Consistent marginals for the spin-½ XXZ branched chain

Each cell n ∈ ℤ has spins aₙ, bₙ and cₙ of length ½ (ħ = 1), and

H = Σₙ [aˣₙcˣₙ + aʸₙcʸₙ + cˣₙaˣₙ₊₁ + cʸₙaʸₙ₊₁ + 0.5 (aᶻₙcᶻₙ + cᶻₙaᶻₙ₊₁ + aᶻₙbᶻₙ) + aˣₙbˣₙ + aʸₙbʸₙ].

Bound the ground-state energy per cell, e, by requiring a cluster's density matrix to look translation invariant.

Gaps and percentages come from the printed, rounded numbers, unless stated otherwise.

On the consecutive sites b₁, c₁, a₂, b₂, c₂ (written b₁…c₂), sharing each term equally among its copies gives

K = aˣ₂cˣ₂ + aʸ₂cʸ₂ + cˣ₁aˣ₂ + cʸ₁aʸ₂ + (1/2) (aᶻ₂cᶻ₂ + cᶻ₁aᶻ₂ + aᶻ₂bᶻ₂) + aˣ₂bˣ₂ + aʸ₂bʸ₂,

whose translates add up to H. The sectors of K begin at −1.125 for total Sᶻ = ±½ (10 states), −1.026 for ±3/2 (5) and 0.375 for ±5/2 (1). So e ≥ −1.125 (bounds are verified and rounded outwards). Averaged over translations, the true state has the same reduced density matrix (marginal) on b₁c₁ and b₂c₂, and minimizing ⟨K⟩ under that condition raises the bound to −1.0865. To see what matters, each row below requires one more operator to have the same mean on all its copies in the cluster. Each was picked for its gain and simplicity, from up to 13 tried at that step.

operator | copies' means in the previous optimal density matrix | e ≥ | part of the full gain so far
bˣₙcˣₙ + bʸₙcʸₙ | 0.00, 0.33 | −1.1006 | 63%
bᶻₙcᶻₙ | −0.064, −0.025 | −1.0865 | 100%

The multipliers of these conditions add terms that cancel between translates. Rounded, they give the certificate

K′ = aˣ₂cˣ₂ + aʸ₂cʸ₂ + cˣ₁aˣ₂ + cʸ₁aʸ₂ + 0.5 aᶻ₂cᶻ₂ + 0.5 cᶻ₁aᶻ₂ + aˣ₂bˣ₂ + aʸ₂bʸ₂ + 0.5 aᶻ₂bᶻ₂ − 0.5 (bˣ₁cˣ₁ + bʸ₁cʸ₁) + 0.5 (bˣ₂cˣ₂ + bʸ₂cʸ₂) − 0.5 bᶻ₁cᶻ₁ + 0.5 bᶻ₂cᶻ₂.

The sectors of K′ begin at −1.0882 for total Sᶻ = ±½, −1.004 for ±3/2 and 0.375 for ±5/2. So e ≥ −1.0882. The last row's −1.0865 uses the multipliers before rounding, in a separate certificate.

On b₁…a₃, equal shares give −1.1409, and equal marginals on b₁c₁a₂ and b₂c₂a₃ give −1.0819.

operator | copies' means in the previous optimal density matrix | e ≥ | part of the full gain so far | lost if only this row is dropped (from unrounded values)
cˣₙaˣₙ₊₁ + cʸₙaʸₙ₊₁ | −0.20, −0.41 | −1.0967 | 75% | 3%
cᶻₙaᶻₙ₊₁ | −0.067, −0.099 | −1.0928 | 82% | 17%
bˣₙaˣₙ₊₁ + bʸₙaʸₙ₊₁ | 0.00, −0.25 | −1.0824 | 99% | 18%

Rounded, the multipliers of these conditions give

K″ = aˣ₂cˣ₂ + aʸ₂cʸ₂ + 0.65 (cˣ₁aˣ₂ + cʸ₁aʸ₂) + 0.35 (cˣ₂aˣ₃ + cʸ₂aʸ₃) + 0.5 aᶻ₂cᶻ₂ + 0.7 cᶻ₁aᶻ₂ − 0.2 cᶻ₂aᶻ₃ + aˣ₂bˣ₂ + aʸ₂bʸ₂ + 0.5 aᶻ₂bᶻ₂ + 0.25 (bˣ₁aˣ₂ + bʸ₁aʸ₂) − 0.25 (bˣ₂aˣ₃ + bʸ₂aʸ₃).

The sectors of K″ begin at −1.08282 for total Sᶻ = 0, −1.076 for ±1, −1.011 for ±2 and 0.375 for ±3. So e ≥ −1.0829. The last row's −1.0824 uses the multipliers before rounding, and the full −1.0819 uses all the conditions, in separate certificates.

Matrix-product states of bond dimension χ give e ≤ −1.030 (χ = 2), −1.040 (χ = 4), −1.0423 (χ = 8), −1.0426 (χ = 16) and −1.0427 (χ = 32). The best product state found has −0.7500, so the correlation energy is about 0.2927. The table's three lower bounds impose no condition, equal means for the terms of H, and equal marginals. The gap from the third to −1.0427 is given relative to the correlation energy.

best cluster tried of each length | states | no condition | terms of H | marginals | gap | time
c₁…c₂ | 16 | −1.125 | −1.125 | −1.125 | 28% | 0.02 s
b₁…c₂ | 32 | −1.125 | −1.125 | −1.0865 | 15% | 0.03 s
b₁…a₃ | 64 | −1.1409 | −1.0928 | −1.0819 | 13% | 0.05 s
c₁…c₃ | 128 | −1.075 | −1.066 | −1.062 | 6.6% | 0.08 s
b₁…c₃ | 256 | −1.075 | −1.066 | −1.057 | 4.9% | 0.2 s
a₁…c₃ | 512 | −1.099 | −1.063 | −1.054 | 3.9% | 0.8 s
a₁…a₄ | 1024 | −1.140 | −1.063 | −1.0519 | 3.1% | 6 s

Hence −1.0519 ≤ e ≤ −1.0427. The lower bound comes from the marginals on a₁…a₄, by a separate certificate that is not printed. On a₁…a₄, operators outside H close 55% of the gap left at −1.063.

uncertified mean | optimum on 5 spins | on 10 | trial state
aˣₙcˣₙ + aʸₙcʸₙ | −0.322 | −0.280 | −0.275
cˣₙaˣₙ₊₁ + cʸₙaʸₙ₊₁ | −0.306 | −0.282 | −0.275
aᶻₙcᶻₙ | −0.096 | −0.078 | −0.081
cᶻₙaᶻₙ₊₁ | −0.081 | −0.079 | −0.081
aˣₙbˣₙ + aʸₙbʸₙ | −0.322 | −0.351 | −0.350
aᶻₙbᶻₙ | −0.096 | −0.120 | −0.123
bˣₙcˣₙ + bʸₙcʸₙ | 0.261 | 0.243 | 0.230
bᶻₙcᶻₙ | −0.034 | −0.011 | −0.001

The optimum has entropy 1.16 bits on b₁…c₂ but 1.56 on b₁c₁, a drop that no translation-invariant state can have. On a₁…a₄ the drop is 0.59 bits.

With coefficient g on O = aᶻₙcᶻₙ + cᶻₙaᶻₙ₊₁ + aᶻₙbᶻₙ, equal marginals within a₁…c₃ and freshly optimized trial states with χ ≤ 16 give:

g | e ≥ | e ≤ | product state | gap | ⟨O⟩ at the optimum | in the trial state
0.25 | −0.987 | −0.974 | −0.750 | 5.8% | −0.256 | −0.260
0.5 | −1.054 | −1.0426 | −0.7500 | 3.9% | −0.275 | −0.285
0.75 | −1.1248 | −1.1171 | −0.7500 | 2.1% | −0.298 | −0.312
1 | −1.2032 | −1.1994 | −0.7500 | 0.85% | −0.401 | −0.455
1.5 | −1.4676 | −1.4661 | −1.1250 | 0.44% | −0.574 | −0.577